Magnetization curves of an Ising model on the square-hexagon-dodecagon lattice, with J₁, J₁′, J₂ and J₄

The infinite square-hexagon-dodecagon lattice has sites (1,−4), (3,−4), (4,−3), (4,−1), (−4,1), (3,1), (4,2), (−4,3), (1,3), (−3,4), (−1,4), (2,4), repeated with periods (5,5) and (−5,10), with metric R² = x² + xy + y². Each site has a spin σ = ±1, and H = Σ J σᵢσⱼ, counting each pair once, with couplings labelled by symmetry class.

class | R² | example | pairs per site
1 | 3 | (3,1) to (4,2) | 1/2
1′ | 3 | (4,−1) to (3,1) | 1/2
2 | 4 | (3,1) to (1,3) | 1/2
4 | 9 | (3,1) to (6,1) | 1

Bound the least energy per site E₀ at each magnetization M from 0 to 1, for (J₁, J₁′, J₂, J₄) = (5, −1, 2, 1), (4, 4, 3, 1) and (−4, 2, −3, 1).

With spatial averages M = ⟨σ⟩ and C = ⟨σᵢσⱼ⟩, the energy per site is E = (1/2)J₁C₁ + (1/2)J₁′C₁′ + (1/2)J₂C₂ + J₄C₄. An inequality that holds in every state of a small cluster can be averaged over all the cluster's symmetry images. That makes it a linear constraint on these moments in any configuration, periodic or not. Below, a, b, c, … are the values on a cluster's sites, in order, and brackets give the classes of their pairs. Coexisting domains of two structures attain the chord between their points (M, E). Kanamori's method proves a chord to be E₀ by writing E minus the chord as a sum of nonnegative terms.

For (5, −1, 2, 1), E = (5/2)C₁ − (1/2)C₁′ + C₂ + C₄. A search of periodic cells suggests these structures, with moments (M, C₁, C₁′, C₂, C₄):
I: σ = −1 only at (4,−3), (3,1), (8,1), (−3,4), (2,4), (1,8), with periods (5,5), (−5,10) (12-site cell); (0, −1, 1/3, −1, −1/3); E = −4
II: σ = −1 only where x + 2y ≡ 7, 8 mod 15 (12-site cell); (1/3, −1/3, 1, −1/3, −1/3); E = −2
III: σ = +1 everywhere; (1, 1, 1, 1, 1); E = 4

On the pair a (3,1), b (1,3) [in class 2], L₁ = ⟨(1−a)(1−b)⟩ = 1 − 2M + C₂ ≥ 0.
On (3,1), (4,2) [in class 1], L₂ = ⟨(1−a)(1−b)⟩ = 1 − 2M + C₁ ≥ 0.
On the equilateral triangle a (6,−2), b (3,1), c (6,1) [all pairs in class 4], ⟨(a+b+c)²⟩ = 3 + 6C₄ ≥ 1, as the sum is odd, so L₃ = 1 + 3C₄ ≥ 0.
On (4,−1), (3,1), (4,2) [bc in class 1; ab in 1′; ac in 4], (b+c−a)² ≥ 1 gives L₄ = 1 + C₁ − C₁′ − C₄ ≥ 0.
Chord I–II is exact, as E − (6M − 4) = L₁ + 2L₂ + (1/2)L₃ + (1/2)L₄ ≥ 0.
On (3,1), (6,1) [in class 4], L₅ = ⟨(1−a)(1−b)⟩ = 1 − 2M + C₄ ≥ 0.
Chord II–III is exact, as E − (9M − 5) = L₁ + (5/2)L₂ + L₅ + (1/2)(1 − C₁′) ≥ 0.

So in a field, with energy E − hM, M = 0 for 0 < h < 6, M = 1/3 for 6 < h < 9 and M = 1 for h > 9. A linear program at fixed M also bounds E₀, starting from the range that the one-site moment leaves each term alone (Fréchet's inequalities). The table gives its bound at the M of I and II as larger clusters are admitted, and the worst gap there, relative to the 4 by which I beats a random arrangement with the same M, which has E = 0.

M | 0 | 1/3 | gap
each term alone (Fréchet) | −5 | −2 | 25%
plus L on ≤ 3 sites | −4 | −2 | 0

For (4, 4, 3, 1), E = 2C₁ + 2C₁′ + (3/2)C₂ + C₄. The candidates are:
IV: σ = −1 only where 4x − y ≡ 1, 2, 13, 14 mod 15 (12-site cell); (0, −1, −1, −1, 1); E = −9/2
V: σ = −1 only where y ≡ 2, 3 mod 5 (12-site cell); (1/3, −1/3, −1/3, −1/3, −1/3); E = −13/6
III: M = 1, E = 13/2

On (4,−1), (3,1) [in class 1′], L₆ = ⟨(1−a)(1−b)⟩ = 1 − 2M + C₁′ ≥ 0.
On the sites of L₄, (a+b+c)² ≥ 1 gives L₇ = 1 + C₁ + C₁′ + C₄ ≥ 0.
Chord IV–V is exact, as E − (7M − 9/2) = (3/2)L₁ + L₂ + L₆ + L₇ ≥ 0.
Chord V–III is exact, as E − (13M − 13/2) = (3/2)L₁ + 2L₂ + L₅ + 2L₆ ≥ 0.
So M = 0 for 0 < h < 7, M = 1/3 for 7 < h < 13 and M = 1 for h > 13. At M = 0 the linear program's bound, with Fréchet's inequalities always kept, drops from −9/2 to −35/6 without L₇. No other single L matters there.

For (−4, 2, −3, 1), E = −2C₁ + C₁′ − (3/2)C₂ + C₄. The candidates are:
VI: σ = +1 only where x − y ≡ 2, 13 mod 15 (12-site cell); (−1/3, 1, −1/3, 1, −1/3); E = −25/6
VII: σ = −1 only where x + 2y ≡ 2, 13 mod 15 (12-site cell); (1/3, 1, −1/3, 1, −1/3); E = −25/6
III: M = 1, E = −3/2

On the sites of L₄, (a+b−c)² ≥ 1 gives L₈ = 1 − C₁ + C₁′ − C₄ ≥ 0.
Chord VI–VII is exact, as E + 25/6 = (2/3)L₃ + L₈ + (1 − C₁) + (3/2)(1 − C₂) ≥ 0.
Chord VII–III is exact, as E − (4M − 11/2) = L₅ + L₆ + 2(1 − C₁) + (3/2)(1 − C₂) ≥ 0.
So M = 1/3 for 0 < h < 4 and M = 1 for h > 4.

The searches whose results were kept took under 0.01 s, with candidate clusters and inequalities already listed.